Covering a molecule with small reduced density matrices: 6 electrons in 7 orbitals of the anion C=C[C-](C)O

The anion C₄H₇O⁻ (SMILES C=C[C-](C)O, with its heavy atoms numbered from the left). Bond lengths in Å: C1–C2 1.38; C3–C4 1.50; C4–H10 1.09. We keep 6 electrons in 7 localized RHF/6-31G orbitals, and freeze the other 34. Filled in the mean field: 1 = σ(C3–C4), 2 = σ(C4–H10), 3 = π(C1–C2). Empty: 4 = σ*(C4–H10), 5 = σ*(C3–C4), 6 = outer p(C1), 7 = outer σ(C4–H10). Outer orbitals lie beyond the valence shells.

H = Σ h_pq E_pq + ½ Σ (pq|rs)(E_pq E_rs − δ_qr E_ps), where E_pq = a_p†a_q + b_p†b_q, and a and b annihilate up and down electrons. Our bounds are for this finite model, defined by these rounded integrals, with h_pq = h_qp, (pq|rs) = (qp|rs) = (rs|pq) and all others zero. Repulsion integrals under 8 were replaced by their mean field. All energies are in millihartree.
h11 = −2394, h22 = −2239, h33 = −1212, h44 = −1395, h55 = −1425, h66 = −340, h77 = −766, h12 = −143, h13 = −1, h14 = −53, h15 = 100, h17 = −56, h23 = 1, h24 = −166, h25 = 60, h27 = 231, h35 = 26, h36 = 134, h45 = 21, h46 = −12, h47 = 156, h56 = −8, h57 = −25, h67 = 26
(11|11) = 694, (11|22) = 405, (11|33) = 186, (11|44) = 420, (11|55) = 639, (11|66) = 162, (11|77) = 299, (22|22) = 674, (22|33) = 144, (22|44) = 629, (22|55) = 407, (22|66) = 130, (22|77) = 511, (33|33) = 461, (33|44) = 143, (33|55) = 190, (33|66) = 442, (33|77) = 134, (44|44) = 634, (44|55) = 423, (44|66) = 129, (44|77) = 491, (55|55) = 638, (55|66) = 167, (55|77) = 299, (66|66) = 466, (66|77) = 122, (77|77) = 465
(12|12) = 17, (14|14) = 20, (15|15) = 153, (24|24) = 158, (25|25) = 19, (27|27) = 89, (36|36) = 82, (45|45) = 21, (47|47) = 65, (57|57) = 8
(11|12) = 16, (11|13) = 8, (11|15) = 9, (11|17) = 32, (11|24) = 96, (11|25) = −29, (11|27) = −41, (11|35) = −10, (11|36) = −15, (11|56) = 9, (11|57) = −41, (11|67) = −8, (22|12) = 23, (22|14) = 27, (22|15) = −88, (22|17) = 12, (22|24) = −10, (22|25) = −11, (22|27) = −149, (22|35) = −8, (22|36) = −8, (22|45) = −13, (22|47) = 67, (22|67) = −18, (33|15) = 25, (33|35) = 8, (33|36) = −88, (33|67) = 15, (44|12) = 16, (44|14) = 18, (44|15) = −97, (44|17) = 16, (44|27) = −136, (44|35) = −8, (44|36) = −8, (44|47) = 62, (44|57) = −14, (44|67) = −17, (55|12) = 10, (55|15) = 20, (55|17) = 27, (55|24) = 100, (55|25) = −23, (55|27) = −45, (55|35) = −9, (55|36) = −16, (55|56) = 8, (55|57) = −39, (55|67) = −8, (66|15) = 20, (66|35) = 8, (66|36) = −96, (66|67) = 17, (77|14) = 15, (77|15) = −49, (77|24) = −74, (77|27) = −98, (77|47) = 66, (77|67) = −16
(12|14) = 16, (12|15) = −9, (12|25) = −15, (12|45) = −15, (14|25) = −14, (14|45) = −19, (15|17) = −13, (15|24) = −40, (15|27) = 20, (17|24) = 9, (24|27) = 24, (24|47) = −60, (24|57) = −14, (25|45) = 17, (27|47) = −54

We want to raise a lower bound on the energy E of the lowest singlet by treating small clusters of orbitals exactly. Which clusters should they be, and how much does it matter that they agree where they overlap? The variational 2-RDM (two-electron reduced density matrix) lower bound, or bootstrap, is a semidefinite program. Its unknowns are the one- and two-body moments (expectation values), and it minimizes ⟨H⟩ under conditions that the true state meets. The moments that it finds, the minimizer, need not be those of any state. They can be taken real, and averaged over spin rotations. We start with the sum rules ⟨N⟩ = 6, ⟨E_pq N⟩ = 6⟨E_pq⟩ and ⟨S²⟩ = 0, and with ⟨O†O⟩ ≥ 0 for every O that removes two electrons (the P condition), adds two (Q) or moves one (G). At each step we try several further conditions, and keep the cheapest that gains at least three quarters as much as the best.

For orbital 1, say, n1 = E11, m1 = 2 − n1, S1 is its spin, and z1, s1 and d1 project on zero, single and double occupation. A configuration lists the number of electrons in each orbital. The upper bound comes from a truncated configuration-interaction (CI) trial state, here multireference CISD (up to two electrons moved from 2220000, 2022000 or 0220200), at −6992.333. Its main configurations, with their weights rounded down, are 2220000 98.0%, 2022000 0.80%, 0220200 0.60%, 2200020 0.25%, 2020002 0.12%, 1121100 0.11%. We build several such states with the help of full CI, which is affordable here, and pick one with a small error. Full CI also guides the search, by showing how much is left to gain. Numbers are computed in floating point unless they are called proved. Proved bounds are rounded outwards. Unproved energies and gains can be off by 1 in their last digit, as we round them so that they add up. Working uses the printed numbers, an expectation value given without working uses the unrounded moments, and a 0 may be a small number rounded.

Step 1. P, Q and G give −6993.776, which leaves a gap of 1.443. We show a few of the moments, rounded, in units of 10⁻⁵. We mostly pick ones that differ a lot from the trial state's, or that a test below depends on.
moment | meaning | trial state | minimizer
z2 | σ(C4–H10) empty | 948 | 1013
m2m3 | holes in σ(C4–H10) times holes in π(C1–C2) | 9 | 595
m2n4 | holes in σ(C4–H10) times electrons in σ*(C4–H10) | 3398 | 3600
m2n7 | holes in σ(C4–H10) times electrons in outer σ(C4–H10) | 549 | 670
m3n5 | holes in π(C1–C2) times electrons in σ*(C3–C4) | 8 | 455
S2·S5 | spin correlation of σ(C4–H10) and σ*(C3–C4) | 31 | 48
E51² | a pair from σ(C3–C4) to σ*(C3–C4) | −15644 | −16246
Against the trial state, the minimizer changes the terms of H that move no electrons by +1.83. Among the others, it saves most on moving a pair from σ(C3–C4) to σ*(C3–C4) (−0.92), then a pair from σ(C4–H10) to σ*(C4–H10) (−0.69), then a pair from σ(C4–H10) to outer σ(C4–H10) (−0.61).
With K = n4 + n5 + n6 + n7 electrons excited, ⟨K(K − 1)⟩/⟨K⟩ would be 1 for double excitations alone. It is 1.02 in the trial state and 1.67 in the minimizer, whose excitations come in larger bunches.

Erdahl's T1 condition is ⟨O†O + OO†⟩ ≥ 0 for any sum O of products of three annihilators. The three-body terms cancel. T2 is like T1, but for products of a creator followed by two annihilators. The negative eigenvalues of the whole T1 matrix, over spin orbitals, add up to −2665 in those units, with most weight on products of the orbitals 145 (10%), 125 (10%), 135 (9%) and 356 (8%). Those of T2 add up to −15790, led by 5†15 (3%), 4†24 (3%), 4†15 (3%) and 2†15 (3%).

To find the numbered tests, we scan thousands of simple inequalities at the minimizer, and pick a few that it breaks, favouring short ones with a large estimated gain.

(1) An odd number of electrons in σ(C4–H10), σ*(C4–H10) and outer σ(C4–H10) leaves a net spin. With Y = m2 − n4 − n7 + 1 and T = S2 + S4 + S7, Y + 2Tz is odd, so its square is at least 1, and averaging over rotations gives 3Y² + 4T² ≥ 3.
⟨Y²⟩ = ⟨1 + 3 m2 − n4 − n7 + 2 z2 + 2 d4 + 2 d7 − 2 m2n4 − 2 m2n7 + 2 n4n7⟩ = 100000 + 3(2116) − 1845 − 359 + 2(1013) + 2(886) + 2(166) − 2(3600) − 2(670) + 2(73) = 99880
⟨T²⟩ = ⟨¾ s2 + ¾ s4 + ¾ s7 + 2 S2·S4 + 2 S2·S7 + 2 S4·S7⟩ = ¾(91) + ¾(72) + ¾(26) + 2(−47) + 2(−21) + 2(10) = 25.75
⟨3Y² + 4T² − 3⟩ = 3(99880) + 4(25.75) − 300000 = −257, which is impossible. The trial state gives 448.

(2) The spin of σ*(C3–C4) can couple to σ(C4–H10) only while that holds one electron, and S2·S5 is −¾ in a singlet and ¼ in a triplet. So S2·S5 ≤ ¼ s2.
⟨¼ s2 − S2·S5⟩ = ¼(91) − 48 = −25.25, which is impossible. The trial state gives 10.3.

We can ask that a few orbitals have a positive reduced density matrix, with only the electron numbers and spins that the other orbitals can complete. Its higher moments are new unknowns, shared with any other condition on those orbitals.
A condition's cost is its number of Lagrange multipliers: one for an equation or inequality, and r(r + 1)/2 for each spin block with r rows, which makes 3724 for P, Q and G. Its least eigenvalue is that of its matrix at the current minimizer, in the moments' units, with a row for each distinct product of operators. Its gain is the rise in the bound when we add it and solve again. A density matrix has a row for each allowed state. Higher moments are chosen to make the least eigenvalue as large as possible, even where kept conditions share them.
We rank the small sets of orbitals by an estimate of their gain, and try the leading ones and a few others.
condition | cost | least eigenvalue | gain
density matrix of {2,5} | 15 | −13 | 0.009
density matrix of {1,4,5} | 105 | −3.3 | 0.190
density matrix of {1,4,6} | 105 | −4.2 | 0.010
density matrix of {1,5,7} | 105 | −5.4 | 0.105
density matrix of {2,4,7} | 105 | −2.9 | 0.127
density matrix of {4,5,7} | 105 | −4.9 | 0.112
We keep the density matrix of {1,4,5}, and the gap falls to 1.253.

T2′ extends T2 by letting each of its two squares add its own single annihilators, on any of the same orbitals, to O. Braces limit O to some orbitals. Doublet or quartet limits O to that spin. Occupation probabilities are only the diagonal of a density matrix: each pattern of up and down electrons on the orbitals gets a nonnegative probability. Three-positivity is ⟨O†O⟩ ≥ 0 for every O with terms of degree one and three, with the three-body moments as new unknowns.
How much of that density matrix was needed? Each of these follows from it, and is tried in its place.
condition | cost | least eigenvalue | gain | part of its gain
occupation probabilities of {1,4,5} | 36 | 0.17 | 0.000 | 0%
T1 on {1,4,5} | 37 | −31 | 0.053 | 28%
quartet T2 on {1,4,5} | 45 | −27 | 0.051 | 27%
density matrices of {1,4}, {1,5} and {4,5} | 45 | −12 | 0.009 | 5%
T2′ on {1,4,5} | 606 | −44 | 0.109 | 57%
T1 on {1,4,5} plus T2′ on {1,4,5} | 643 | – | 0.109 | 57%
three-positivity on {1,4,5} | 1094 | −26 | 0.188 | 99%

Step 2.
moment | meaning | trial state | minimizer
d5 | σ*(C3–C4) doubly occupied | 625 | 673
m2m3 | holes in σ(C4–H10) times holes in π(C1–C2) | 9 | 610
m3n5 | holes in π(C1–C2) times electrons in σ*(C3–C4) | 8 | 624
S2·S5 | spin correlation of σ(C4–H10) and σ*(C3–C4) | 31 | 67
E51² | a pair from σ(C3–C4) to σ*(C3–C4) | −15644 | −16035
⟨K(K − 1)⟩/⟨K⟩ is 1.74, against 1.02 in the trial state.

(3) This tests the amplitude for moving an electron from σ(C3–C4) to σ(C4–H10) with the T2′ operators u = a2E25, v = E25a1 and w = m2a5, writing (u,v) for ⟨u†v + vu†⟩.
(u,u) = ⟨m2 − z2 − 2 S2·S5⟩ = 2099 − 995 − 2(67) = 970
(v,v) = ⟨m1 − ½ m1m2 − ½ m1n5 + ½ m2n5 − 2 S2·S5⟩ = 1517 − ½(574) − ½(2818) + ½(590) − 2(67) = −18, which is already impossible
(w,w) = ⟨m2 + 2 z2⟩ = 2099 + 2(995) = 4089
(u,v) = ⟨−E21 + ½ m2E21 + ½ E21n5⟩ = −255 + ½(96) + ½(78) = −168
(u,w) = ⟨½ m2 + z2⟩ = ½(2099) + 995 = 2044.5
(v,w) = ⟨−½ E21 − ½ m2E21 − ½ E51E25⟩ = −½(255) − ½(96) − ½(−16) = −167.5
For O = 2u + v − w, (O,O) = 4(970) + (−18) + 4089 + 4(−168) − 4(2044.5) − 2(−167.5) = −564, which is impossible. The trial state gives 267.

(4) W = S1·S5 − 3 S2·S5 vanishes unless σ*(C3–C4) has an unpaired electron. If only orbital 1 has one too, W ≥ −¾, and if only 2 has, W ≥ −¾. If both have, W is −½ in the quartet and ½ ± ½√13 in the doublets. So, rounding down, W ≥ −(11/8) s5.
⟨(11/8) s5 + S1·S5 − 3 S2·S5⟩ = (11/8)(140) + (−76) − 3(67) = −84.5, which is impossible. The trial state gives 46.

An independent density matrix keeps its higher moments to itself, which matters only if it has two or more orbitals in common with another.
condition | cost | least eigenvalue | gain if independent | gain
density matrix of {1,2,5} | 105 | −6.9 | 0.210 | 0.217
density matrix of {2,4,5} | 105 | −5.3 | 0.164 | 0.202
density matrix of {2,4,7} | 105 | −3.0 | – | 0.141
density matrix of {2,5,7} | 105 | −5.4 | – | 0.114
density matrix of {4,5,7} | 105 | −5.0 | 0.112 | 0.175
We keep the density matrix of {1,2,5}, and the gap falls to 1.036.

Step 3. The unit is now 10⁻⁴.
moment | meaning | trial state | minimizer
m2m3 | holes in σ(C4–H10) times holes in π(C1–C2) | 1 | 63
m3n5 | holes in π(C1–C2) times electrons in σ*(C3–C4) | 1 | 53
m3n7 | holes in π(C1–C2) times electrons in outer σ(C4–H10) | 0 | 19
S3·S7 | spin correlation of π(C1–C2) and outer σ(C4–H10) | 0 | −2
E72² | a pair from σ(C4–H10) to outer σ(C4–H10) | −706 | −762
⟨K(K − 1)⟩/⟨K⟩ is 1.66, against 1.02 in the trial state.

The negative eigenvalues of T1 add up to −321, led by 135 (10%), 124 (9%), 145 (9%) and 356 (8%). Those of T2 add up to −1585, led by 2†15 (3%), 5†15 (3%), 2†12 (3%) and 5†24 (3%).

(5) An odd number of electrons in π(C1–C2), outer p(C1) and outer σ(C4–H10) leaves a net spin. With Y = m3 − n6 − n7 + 1 and T = S3 + S6 + S7, Y + 2Tz is odd, so 3Y² + 4T² ≥ 3.
⟨Y²⟩ = ⟨1 + 3 m3 − n6 − n7 + 2 z3 + 2 d6 + 2 d7 − 2 m3n6 − 2 m3n7 + 2 n6n7⟩ = 10000 + 3(58) − 53 − 36 + 2(27) + 2(26) + 2(16) − 2(105) − 2(19) + 2(7) = 9989
⟨T²⟩ = ⟨¾ s3 + ¾ s6 + ¾ s7 + 2 S3·S6 + 2 S3·S7 + 2 S6·S7⟩ = ¾(4) + ¾(0) + ¾(4) + 2(0) + 2(−2) + 2(0) = 2
⟨3Y² + 4T² − 3⟩ = 3(9989) + 4(2) − 30000 = −25, which is impossible. The trial state gives 1.6.

condition | cost | least eigenvalue | gain if independent | gain
density matrix of {1,5,7} | 105 | −0.28 | 0.055 | 0.070
density matrix of {2,4,5} | 105 | −0.23 | 0.125 | 0.181
density matrix of {2,4,7} | 105 | −0.26 | – | 0.134
density matrix of {3,6,7} | 105 | −0.15 | – | 0.024
density matrix of {4,5,7} | 105 | −0.26 | 0.090 | 0.133
We keep the density matrix of {2,4,5}, and the gap falls to 0.855.

Step 4.
moment | meaning | trial state | minimizer
m2m3 | holes in σ(C4–H10) times holes in π(C1–C2) | 1 | 60
m2n4 | holes in σ(C4–H10) times electrons in σ*(C4–H10) | 340 | 355
m2n7 | holes in σ(C4–H10) times electrons in outer σ(C4–H10) | 55 | 66
m3n5 | holes in π(C1–C2) times electrons in σ*(C3–C4) | 1 | 64
E72² | a pair from σ(C4–H10) to outer σ(C4–H10) | −706 | −761
Against the trial state, the minimizer changes the terms of H that move no electrons by +1.55. Among the others, it saves most on moving a pair from σ(C4–H10) to outer σ(C4–H10) (−0.49), then a pair from σ(C3–C4) to σ*(C3–C4) (−0.34), then two electrons from σ(C3–C4) and σ(C4–H10) to σ*(C4–H10) and σ*(C3–C4) (−0.31).
⟨K(K − 1)⟩/⟨K⟩ is 1.64, against 1.02 in the trial state.

(6) X = n4 + n7 − m2, the electrons in σ(C4–H10), σ*(C4–H10) and outer σ(C4–H10) less 2, takes integer values, so X² ≥ X.
⟨X⟩ = ⟨n4 + n7 − m2⟩ = 184 + 36 − 207 = 13
⟨X²⟩ = ⟨m2 + n4 + n7 + 2 z2 + 2 d4 + 2 d7 − 2 m2n4 − 2 m2n7 + 2 n4n7⟩ = 207 + 184 + 36 + 2(98) + 2(87) + 2(15) − 2(355) − 2(66) + 2(11) = 7
⟨½X(X − 1)⟩ = ½(7) − ½(13) = −3, which is impossible. The trial state gives 2.5.

condition | cost | least eigenvalue | gain if independent | gain
density matrix of {1,2,7} | 105 | −0.19 | 0.036 | 0.039
density matrix of {1,5,7} | 105 | −0.36 | 0.076 | 0.089
density matrix of {2,4,7} | 105 | −0.33 | 0.098 | 0.134
density matrix of {4,5,7} | 105 | −0.38 | 0.090 | 0.100
The last addition has raised the gain of the density matrix of {1,5,7} from 0.070 to 0.089. We keep the density matrix of {2,4,7}, and the gap falls to 0.721.

Step 5. The unit is now 10⁻⁵.
moment | meaning | trial state | minimizer
m2m3 | holes in σ(C4–H10) times holes in π(C1–C2) | 9 | 653
m3n5 | holes in π(C1–C2) times electrons in σ*(C3–C4) | 8 | 586
m3n6 | holes in π(C1–C2) times electrons in outer p(C1) | 1035 | 1055
E51² | a pair from σ(C3–C4) to σ*(C3–C4) | −15644 | −15834
E72² | a pair from σ(C4–H10) to outer σ(C4–H10) | −7060 | −7428
⟨K(K − 1)⟩/⟨K⟩ is 1.60, against 1.02 in the trial state.

The negative eigenvalues of T1 add up to −2587, led by 135 (11%), 356 (10%), 145 (8%) and 125 (8%). Those of T2 add up to −13265, led by 5†15 (3%), 2†12 (3%), 2†15 (2%) and 2†35 (2%).

(7) An odd number of electrons in π(C1–C2), σ*(C3–C4) and outer p(C1) leaves a net spin. With Y = m3 − n5 − n6 + 1 and T = S3 + S5 + S6, Y + 2Tz is odd, so 3Y² + 4T² ≥ 3.
⟨Y²⟩ = ⟨1 + 3 m3 − n5 − n6 + 2 z3 + 2 d5 + 2 d6 − 2 m3n5 − 2 m3n6 + 2 n5n6⟩ = 100000 + 3(572) − 1466 − 528 + 2(264) + 2(664) + 2(264) − 2(586) − 2(1055) + 2(423) = 99670
⟨T²⟩ = ⟨¾ s3 + ¾ s5 + ¾ s6 + 2 S3·S5 + 2 S3·S6 + 2 S5·S6⟩ = ¾(44) + ¾(139) + ¾(1) + 2(−10) + 2(0) + 2(2) = 122
⟨3Y² + 4T² − 3⟩ = 3(99670) + 4(122) − 300000 = −502, which is impossible. The trial state gives 0.6.

condition | cost | least eigenvalue | gain if independent | gain
density matrix of {1,3,6} | 105 | −5.0 | – | 0.016
density matrix of {1,5,7} | 105 | −3.4 | 0.085 | 0.100
density matrix of {3,5,6} | 105 | −6.8 | – | 0.036
density matrix of {4,5,7} | 105 | −2.9 | 0.060 | 0.079
We keep the density matrix of {1,5,7}, and the gap falls to 0.621.

These five additions cost 525. Leaving out each addition in turn would lose 0.098, 0.231, 0.186, 0.145 and 0.100. For comparison, P, Q and G would leave 0.403 with the density matrices of all triples at a cost of 3675, or 0.169 with all of T1 at a cost of 6958, or 0.046 with all of T2′ at a cost of 74781.

For the conditions that we kept, the Lagrange multipliers write H as a constant plus terms with nonnegative expectation values (a sum-of-squares certificate, too long to print). Rounding them and the trial state, checking in exact arithmetic and rounding the result outwards proves −6992.954 ≤ E ≤ −6992.333.
Evaluating the certificate in the trial state shows where the remaining gap is, rounded so as to add up: 0.089 in P, 0.036 in Q, 0.252 in G, 0.031 in the density matrix of {1,4,5}, 0.059 in the density matrix of {1,2,5}, 0.056 in the density matrix of {2,4,5}, 0.050 in the density matrix of {2,4,7} and 0.048 in the density matrix of {1,5,7}. Full CI gives −6992.376, so 0.043 of the gap is the trial state's own error.